Confining the equilibrium size of ¹Σ⁺ in two electrons on charges 1/3, 1/2, 1/3 and 1/3 (line)

Two electrons move in the continuum around fixed point charges: X(1), X(2), X(3) and X(4) lie on a line in that order, with spacing R. In atomic units Ĥ = h₁ + h₂ + 1/r₁₂ + C/R, with h = −∇²/2 − (1/3)/r_X(1) − (1/2)/r_X(2) − (1/3)/r_X(3) − (1/3)/r_X(4). Here C/R is the centres' exact repulsion, so C is (1/9)/1 + 2·(1/6)/1 + (1/9)/2 + (1/6)/2 + (1/9)/3 ≈ 0.620. The point group is C∞v, of whose rotations about the z axis only multiples of 45° are used to sort the states. E(R) is the lowest level in ¹Σ⁺ (totally symmetric). Where is its minimum, with the shape held fixed?

Bounds are rounded outwards (lower ones down, upper ones up), C is rounded down in the bound for small R, and each chord's constant term comes from its rounded slope. Gaps and percentages come from the printed numbers, and the gaps are rounded up.

At each size, h is replaced by certified lower bounds on its levels, and 1/r₁₂ by the smaller (Q r₁₂ Q)⁻¹ on a set Q of orbital pairs. That is Bazley's lower bound on E, and it also gives a ρ below the next level. A normalized ψ of K correlated Gaussians gives the upper bound λ, with residual r = (Ĥ − λ)ψ. For a shift c that makes Ĥ + c positive, (Ĥ − E)(Ĥ − ρ)/(Ĥ + c) ≥ 0. This weighted form of Temple's inequality puts E within the gap μ(ρ + c)/(ρ − λ) of λ, for a certified μ ≥ ⟨r|(Ĥ + c)⁻¹|r⟩, rounded up far enough to cover the rounding of λ. An uncertified scan with a small basis locates the well and guides the choice of sizes. At R = 1.75, where ρ = −0.234 and c = 1.376:

K | λ | weighted gap
8 | −0.3438 | 0.0106·1.142/0.1098 ≤ 0.1103
16 | −0.3482 | 0.00303·1.142/0.1142 ≤ 0.0303
32 | −0.34929 | 0.000615·1.142/0.11529 ≤ 0.00610
64 | −0.349506 | 9.82×10⁻⁵·1.142/0.115506 ≤ 0.000971
128 | −0.349538 | 1.08×10⁻⁵·1.142/0.115538 ≤ 0.000107
256 | −0.3495421 | 1.07×10⁻⁶·1.142/0.1155421 ≤ 0.0000106

The well's lowest upper bound is U = −0.3495421, at R = 1.75. Other sizes, each with its own c, can do with fewer Gaussians where they lie well above that:

R | Bazley | ρ | K | λ | weighted gap | best lower bound L | seconds
0.5 | 0.0743 | 0.300 | 8 | 0.0925 | 0.00917·2.36/0.2075 ≤ 0.1043 | 0.0743 | 14
1.1 | −0.3191 | −0.158 | 32 | −0.31026 | 0.000500·1.449/0.15226 ≤ 0.00476 | −0.31502 | 17
1.53 | −0.3534 | −0.220 | 128 | −0.3467338 | 8.92×10⁻⁶·1.225/0.1267338 ≤ 0.0000863 | −0.3468201 | 24
1.69 | −0.3552 | −0.231 | 256 | −0.3493333 | 1.08×10⁻⁶·1.152/0.1183333 ≤ 0.0000106 | −0.3493439 | 60
1.735 | −0.3549 | −0.233 | 256 | −0.3495220 | 1.05×10⁻⁶·1.14/0.1165220 ≤ 0.0000103 | −0.3495323 | 57
1.75 | −0.3552 | −0.234 | 256 | −0.3495421 | 1.07×10⁻⁶·1.142/0.1155421 ≤ 0.0000106 | −0.3495527 | 55
1.78 | −0.3551 | −0.235 | 256 | −0.3495232 | 1.07×10⁻⁶·1.127/0.1145232 ≤ 0.0000106 | −0.3495338 | 43
1.82 | −0.3545 | −0.237 | 256 | −0.3493849 | 1.11×10⁻⁶·1.113/0.1123849 ≤ 0.0000110 | −0.3493959 | 52
1.98 | −0.3529 | −0.241 | 128 | −0.347773 | 1.19×10⁻⁵·1.076/0.106773 ≤ 0.000120 | −0.347893 | 29
2.6 | −0.3367 | −0.245 | 64 | −0.33343 | 0.000131·0.797/0.08843 ≤ 0.00119 | −0.33462 | 23
5.5 | −0.2674 | −0.230 | 8 | −0.2619 | 0.00812·0.658/0.0319 ≤ 0.1675 | −0.2674 | 20
12 | −0.2167 | −0.204 | 8 | −0.2147 | 0.00214·0.685/0.0107 ≤ 0.1370 | −0.2167 | 27
25 | −0.1972 | −0.195 | 8 | −0.19630 | 0.00113·0.721/0.00130 ≤ 0.62672 | −0.1972 | 23

Scaling lengths by R turns R²Ĥ into a kinetic energy plus R times a fixed potential, so R²E is concave and lies above its chords. Between sizes a and b, R²(E − U) is therefore at least its own chord less |U|(R − a)(b − R). Give each size with L > U the reach w = R√((L − U)/|U|), rounded down. By Cauchy–Schwarz, E stays above U between two sizes whose reaches add up to more than the step between them:

R | L − U | w | w + next w, against the step
0.5 | 0.4238421 | 0.55 | 0.895 > 0.6
1.1 | 0.0345221 | 0.345 | 0.48 > 0.43
1.53 | 0.0027220 | 0.135 | 0.1752 > 0.16
1.69 | 0.0001982 | 0.0402 | 0.04938 > 0.045
1.735 | 0.0000098 | 0.00918 | —
1.75 | −0.0000106 | no reach | —
1.78 | 0.0000083 | 0.00867 | 0.04587 > 0.04
1.82 | 0.0001462 | 0.0372 | 0.1732 > 0.16
1.98 | 0.0016491 | 0.136 | 0.673 > 0.62
2.6 | 0.0149221 | 0.537 | 3.197 > 2.9
5.5 | 0.0821421 | 2.66 | 10.05 > 6.5
12 | 0.1328421 | 7.39 | 23.89 > 13
25 | 0.1523421 | 16.5 | —

For small R, uniting the centres and dropping the electrons' repulsion (1s², charge 3/2) gives E ≥ −2.25 + 0.6203/R, which is at least −0.19 up to R = 0.3. Its reach there is 0.202, and 0.752 > 0.2 joins it to R = 0.5. For large R, the lowest level of h is above −0.1584 at R = 25 and never falls on stretching (Lieb and Simon), so from there on E ≥ −0.3168 > U. Over all R, then, E is lowest between R = 1.735 and 1.78 (±1.3%). The chords there, rounded down to R²E ≥ 1.0684937 − 1.2222851R and 1.0853636 − 1.2319250R, keep E above −0.349554 and −0.349570, so that minimum is in [−0.349570, −0.3495421]. The minimum is between 0.1689865 and 0.169015 below separated centres with one 1s electron on a charge 1/2 and one 1s electron on a charge 1/3 (−1/8 − 1/18 = −13/72), a depth known to ±0.0084%. Other ways of breaking up, or of changing shape, may lie lower. Bazley's bounds alone first exceed U at R = 1.1 and 2.6, going outwards.